Zero-point energy of ²⁰⁵Tl³⁵Cl from local energies

The ¹Σ⁺ state of ²⁰⁵Tl³⁵Cl, not rotating, is modelled in cm⁻¹ on the whole line by

H = −0.9537 d²/dx² + V, V = 21320y² + 1600y⁴, y = 1 − e⁻ˣ < 1.

Here x = 1.3(r − 2.51) for a bond length r in Å, and the reduced mass 29.873 u gives the kinetic coefficient K = 0.9537. V was fitted to CCSD(T)/def2-TZVPP energies from 2.30 to 2.88 Å (rms error 0.6 cm⁻¹ about its unrounded minimum) and made to keep a single well outside that range; the rounded numbers define H.

Enclose the lowest eigenvalue E₀, and test the spectroscopic formulas for ²⁰⁵Tl³⁵Cl against it. All claims are about this model, not about experiment.

Bounds, including any figure marked "at least", are rounded outwards (lower ones down, upper ones up). Slacks and percentages come from the printed numbers.

Expanding, V = 21320(x² − x³ + 0.6584x⁴ + …). Perturbation theory then gives levels Y₀₀ + ωₑ(v + ½) − ωₑxₑ(v + ½)², with ωₑ = 2√(0.9537·21320) = 285.186844, ωₑxₑ = 0.846342 and Dunham's constant Y₀₀ = 0.026840.

A Morse curve D(y − η)² has levels (2v + 1)√(KD)(1 − η) − K(v + ½)². With D = 21330 and η = 0, V minus that curve is about −10y² + 1600y⁴, which is at least −0.016 (lowest at y = 0.056). So

E₀ ≥ √(0.9537·21330) − 0.9537/4 − 0.016 ≥ 142.372.

For A = d/dx + W(y), H = K A†A + U with U = V − KW² + K(1 − y)dW/dy, so E₀ ≥ min U. A linear W repeats the Morse comparison. A term wy² in W keeps U bounded below for |w| < √(1600/0.9537) = 41.0. Take

W = −0.5 + 149.55y,
U ≈ 142.3874 − 9.694y² + 1600y⁴.

U has minima 142.3727 at y = −0.055 and 142.3727 at y = 0.055, so E₀ ≥ 142.372. That is no real gain over the Morse bound. It is still 0.037 under the best upper bound below, 142.4085093. In an uncertified grid solution the discarded K⟨A†A⟩ accounts for 2.7×10⁻⁵ cm⁻¹, and the rest is the mean of U above the bound.

From above, take φ = exp(−149.1x − 149.6e⁻ˣ). Integrating by parts, 299.2⟨yⁿ⁺¹⟩ = (1 − n)⟨yⁿ⟩ + n⟨yⁿ⁻¹⟩, so ⟨y⟩ = 0.003342, ⟨y²⟩ = 0.003342245989, ⟨y³⟩ = 1.117×10⁻⁵ and ⟨y⁴⟩ = 3.343715×10⁻⁵. The kinetic energy is 0.9537·149.1/2, and

E₀ ≤ ⟨H⟩ ≈ 71.09833500 + 71.25668449 + 0.05349945, at most 142.4085190.

The local energy Hφ/φ ≈ 142.435 − 23.96y² + 1600y⁴ has variance σ² = 0.0097452. Also V ≥ 21400y² − 1.1, which puts E₁ above 425.3. Temple's inequality, E₀ ≥ ⟨H⟩ − σ²/(E₁ − ⟨H⟩), then lowers ⟨H⟩ by 0.0097452/(425.3 − 142.4085190) ≈ 0.00003445, to E₀ ≥ 142.4084844.

Now multiply φ by a polynomial F(y). Any positive ψ gives Barta's bound E₀ ≥ min Hψ/ψ, which is the factorization with W = −ψ′/ψ; a linear program chooses F for it. Temple's bound uses the F of lowest energy (Ritz's). Each slack is the distance below 142.4085093, relative to the anharmonic shift |E₀ − ωₑ/2| = 0.185.

degree ≤ | Barta | slack | Temple | slack | Ritz (upper) | time
0 | 142.345 | 34% | 142.4084844 | 0.013% | 142.4085190 | 100 ms
2 | 142.372 | 20% | 142.408487 | 0.012% | 142.4085161 | 400 ms
4 | 142.373 | 19% | 142.4085089 | 0.00022% | 142.4085094 | 500 ms
6 | 142.40763 | 0.48% | 142.4085092 | 5.4×10⁻⁵% | 142.4085093 | 800 ms
8 | 142.408488 | 0.012% | 142.4085092 | 5.4×10⁻⁵% | 142.4085093 | 1.4 s

Barta's certificate for degree ≤ 4 is F = 1 + 0.00016y + 0.024y² + 0.03y³ + 0.004y⁴. Its local energy dips to 142.3730 at y = −0.058 and 142.3734 at y = 0.055, while φ has an rms width of 0.058 in y. Sturm's theorem shows that neither F nor (H − 142.373)(Fφ)/φ has a root with y ≤ 1.

Barta's bound passes Temple's for φ alone at degree 8. For ²⁰⁵Tl³⁵Cl the best enclosure is 142.4085092 ≤ E₀ ≤ 142.4085093 cm⁻¹. Hence ωₑ/2 = 142.593 is too high by at least 0.18, ωₑ/2 − ωₑxₑ/4 = 142.3818 is too low by at least 0.026 and ωₑ/2 − ωₑxₑ/4 + Y₀₀ = 142.408677 is too high by at least 0.00016.

Gaps and ratios use the printed bounds unless stated. Intermediate decimals and uncertified values are each rounded from full precision, but the tested formulas use the printed constants. The final lower bound is the table's at degree 6, and the worked certificates are lower rungs.